The anatomy of a DQG certificate for quartet TiOH, (9e, 10o)

The model geometry, chosen for the quartet, is Cs, with these bond lengths in Å: Ti–O 1.81; O–H 0.97. Angle: H–O–Ti 134°. H is the Coulomb Hamiltonian of 9 electrons in the 10 natural orbitals of a ⁴A″ CASSCF/cc-pVDZ solution, with 11 inner orbitals (9 a′, 2 a″) kept full. This finite model is defined by its integrals in double precision, and its lower bounds say nothing about the continuum.

Orbitals (Cs labels; main atomic weights; outer means beyond the valence shells):
1 (a′), 2 (a″): O 2p
3 (a′): σ(O–H); O 2p 68%, H 1s 28%
4 (a′): on Ti; Ti 4s 58%, Ti 3d 35%
5 (a″): Ti 3d
6 (a′): on Ti; Ti 3d 63%, Ti 4s 28%
7 (a′): σ*(O–H); H 1s 54%, O 2p 22%, non-valence 15%
8 (a″), 9 (a′): outer O p
10 (a′): outer

The determinant Φ with occupations |2221110000⟩ and unpaired spins up lies at −923.9116 hartree. E is H's lowest quartet eigenvalue, in millihartree (mEh) from there, and −E will be called the correlation energy. Which spin and symmetry blocks of the D, Q and G conditions carry the lower bound, and which squares hold its slack?

Energy bounds are rounded outwards (lower ones down, upper ones up). The gaps and percentages that follow come from the printed numbers, except the channels' shares in Φ and Ψ, which are rounded to add up to 100%.

⟨H⟩ is linear in the one- and two-electron density matrices (the moments), so its minimum under conditions that every state obeys is a lower bound, here certified in interval arithmetic. The minimizing moments are called the optimum. With annihilators a, occupations n = a†a and their total N, ⟨B†B⟩ ≥ 0 for any linear combination B of monomials aa (D), a†a† (Q) or a†a (G). The moments are averaged over the quartet (Φ's and Ψ's below, too), and obey the sum rules ⟨S²⟩ = 15/4 and ⟨X(N − 9)⟩ = 0 for X = 1 or a†a. So the 9 electrons form 21/2 singlet and 51/2 triplet pairs, and the 11 holes 16 and 39. The singlet operators are P(p,q) = (a_p↑a_q↓ + a_q↑a_p↓)/√2, P(p,p) = a_p↑a_p↓ and C(p,q) = (a†_p↑a_q↑ + a†_p↓a_q↓)/√2, and the triplets are represented by R(p,q) = a_p↑a_q↑ and M(p,q) = a†_p↑a_q↓. Each condition thus splits into a singlet and a triplet channel, which are matrices with a row for each operator.

Full CI (9,968 ⁴A″ functions) gives a state Ψ with the leading weights |2221110000⟩ 0.963, |1121110110⟩ 0.0067, |2201112000⟩ 0.0063, |2111111100⟩ 0.0048, |2021110200⟩ 0.0047, |1211111010⟩ 0.0043 and occupations 1.977, 1.976, 1.972, 1.000, 1.000, 1.000, 0.026, 0.024, 0.022, 0.004. Ψ proves E ≤ −100.85 and is numerically exact, so a lower bound's gap to that is its own slack. DQG gives E ≥ −109.35 in 2.5 s, a gap of 8.50 mEh, or 8.4% of the correlation energy.

The multipliers found write H − L = Σ w B†B, with L the bound and w ≥ 0 in mEh, up to the sum rules and the spin average. So in Φ the squares add up to −L = 109.35 mEh. These are the largest, with the leading terms of each normalized B (all such details are uncertified).
block | terms of B that annihilate Φ | its other terms | w | ⟨B†B⟩ in Φ | product
G singlet A′ | 0.47 C(1,9) − 0.43 C(2,8) − 0.38 C(3,7) + … | 0.31 C(5,5) + 0.28 C(6,6) + 0.26 C(4,4) − 0.15 C(3,3) − 0.14 C(2,2) + … | 2158 | 0.031 | 66.9
G singlet A′ | 0.66 C(3,7) − 0.31 C(7,7) − 0.17 C(3,10) + … | −0.34 C(3,3) + 0.31 C(5,5) + 0.23 C(6,6) + 0.18 C(4,4) + 0.07 C(7,3) + … | 881 | 0.012 | 10.6
D singlet A′ | 0.78 P(10,10) − 0.51 P(7,10) + 0.28 P(7,7) + … | 0.07 P(3,3) + 0.02 P(1,1) + 0.02 P(2,2) + … | 983 | 0.0064 | 6.29
G triplet A′ | 0.52 M(1,9) − 0.47 M(2,8) − 0.32 M(3,7) + … | −0.05 M(9,1) + 0.05 M(8,2) + 0.05 M(7,3) + 0.01 M(7,1) + 0.01 M(4,1) + … | 805 | 0.0075 | 6.04
That is 82% of the sum.

In Ψ they add up to the gap, and the bound would be exact if every B annihilated Ψ. These are the largest there.
block | terms of B that annihilate Φ | its other terms | w | ⟨B†B⟩ in Ψ | product
G singlet A′ | 0.47 C(1,9) − 0.43 C(2,8) − 0.38 C(3,7) + … | 0.31 C(5,5) + 0.28 C(6,6) + 0.26 C(4,4) − 0.15 C(3,3) − 0.14 C(2,2) + … | 2158 | 0.00037 | 0.798
G singlet A′ | 0.66 C(3,7) − 0.31 C(7,7) − 0.17 C(3,10) + … | −0.34 C(3,3) + 0.31 C(5,5) + 0.23 C(6,6) + 0.18 C(4,4) + 0.07 C(7,3) + … | 881 | 0.00077 | 0.678
G singlet A′ | 0.63 C(7,10) − 0.29 C(9,7) + 0.25 C(1,3) + … | −0.25 C(3,3) + 0.17 C(1,1) + 0.16 C(2,2) − 0.09 C(6,6) − 0.05 C(5,5) + … | 234 | 0.0014 | 0.328
G singlet A′ | 0.56 C(3,7) + 0.49 C(1,9) + 0.41 C(3,10) + … | 0.21 C(3,3) − 0.08 C(1,1) − 0.07 C(5,5) − 0.06 C(6,6) − 0.05 C(4,4) + … | 581 | 0.00051 | 0.296
That is 25% of the sum.

Each channel's share of those two sums, over all its squares before rounding, and the bound without it:
channel | rows | in Φ | in Ψ | E ≥ without it | factor on the gap
D singlet | 55 | 8% | 9% | −117.33 | ×1.94
D triplet | 45 | < 1% | 9% | −114.27 | ×1.58
Q singlet | 55 | 5% | 4% | −112.49 | ×1.37
Q triplet | 45 | < 1% | < 1% | −109.38 | ×1.00
G singlet | 100 | 76% | 58% | −1759 | ×195
G triplet | 100 | 11% | 20% | −128.9 | ×3.30

Without the G singlet, the optimum violates G, for example on orbitals 3 [σ(O–H)], 5 [Ti 3d] and 10 [outer]. Take B₁ = a†₅↑a₁₀↑ and B₂ = a†₅↑a₃↑.
rounded mean of | Ψ | optimum
B₁†B₁ = (1−n₅↑)n₁₀↑ = n₁₀↑ − n₅↑n₁₀↑ | 0.001 | 0.015
B₂†B₂ = n₃↑(1−n₅↑) = n₃↑ − n₃↑n₅↑ | 0.493 | 0.006
B₁†B₂ = (1 − n₅↑)a†₁₀↑a₃↑ | 0.000 | −0.172
In the last column the cross term's size exceeds the Cauchy–Schwarz limit √(0.015×0.006) = 0.009. For B = B₁ + B₂, ⟨B†B⟩ = 0.015 + 0.006 − 2×0.172 = −0.323, against 0.494 in Ψ.

Without the G triplet, the optimum violates G, for example on orbitals 1 [O 2p] and 9 [outer O p]. Take B₁ = a†₉↑a₉↓ and B₂ = a†₁↑a₁↓.
rounded mean of | Ψ | optimum
B₁†B₁ = (1−n₉↑)n₉↓ = n₉↓ − n₉↑n₉↓ | 0.007 | 0.000
B₂†B₂ = (1−n₁↑)n₁↓ = n₁↓ − n₁↑n₁↓ | 0.006 | −0.001
B₁†B₂ = a†₉↓a₉↑a†₁↑a₁↓ = a†₁↑a†₉↓a₉↑a₁↓ | −0.006 | −0.009
The last column's −0.001 for B₂ is already impossible, and the cross term makes it worse. For B = B₁ + B₂, ⟨B†B⟩ = 0.000 − 0.001 − 2×0.009 = −0.019, against 0.001 in Ψ.

Without the D singlet, the optimum violates D, for example on orbitals 4 [on Ti] and 8 [outer O p]. Take B₁ = a₄↓a₄↑ and B₂ = a₈↓a₈↑.
rounded mean of | Ψ | optimum
B₁†B₁ = n₄↑n₄↓ | 0.000 | 0.008
B₂†B₂ = n₈↑n₈↓ | 0.005 | 0.004
B₁†B₂ = a†₄↑a†₄↓a₈↓a₈↑ | 0.000 | −0.040
In the last column the cross term's size exceeds the Cauchy–Schwarz limit √(0.008×0.004) = 0.006. For B = B₁ + B₂, ⟨B†B⟩ = 0.008 + 0.004 − 2×0.040 = −0.068, against 0.005 in Ψ.

Without the D triplet, the optimum violates D, for example on orbitals 2 [O 2p] and 8 [outer O p]. For B = a₈↑a₂↑, B†B = n₂↑n₈↑ has the rounded mean 0.000 in Ψ, but −0.003 in that optimum.

Without the Q singlet, the optimum violates Q, for example on orbitals 1 [O 2p] and 6 [on Ti]. Take B₁ = a†₁↑a†₁↓ and B₂ = a†₆↑a†₆↓.
rounded mean of | Ψ | optimum
B₁†B₁ = (1−n₁↑)(1−n₁↓) = 1 − n₁↑ − n₁↓ + n₁↑n₁↓ | 0.005 | 0.004
B₂†B₂ = (1−n₆↑)(1−n₆↓) = 1 − n₆↑ − n₆↓ + n₆↑n₆↓ | 0.000 | 0.001
B₁†B₂ = a₁↓a₁↑a†₆↑a†₆↓ = a†₆↑a†₆↓a₁↓a₁↑ | 0.000 | −0.034
In the last column the cross term's size exceeds the Cauchy–Schwarz limit √(0.004×0.001) = 0.002. For B = B₁ + B₂, ⟨B†B⟩ = 0.004 + 0.001 − 2×0.034 = −0.063, against 0.005 in Ψ.

Dropping a single symmetry block of G gives these lower bounds, and factors on the gap.
symmetry | rows | singlet | triplet
A′ | 58 | −1720 (×190) | −128.3 (×3.23)
A″ | 42 | −116.23 (×1.81) | −109.50 (×1.02)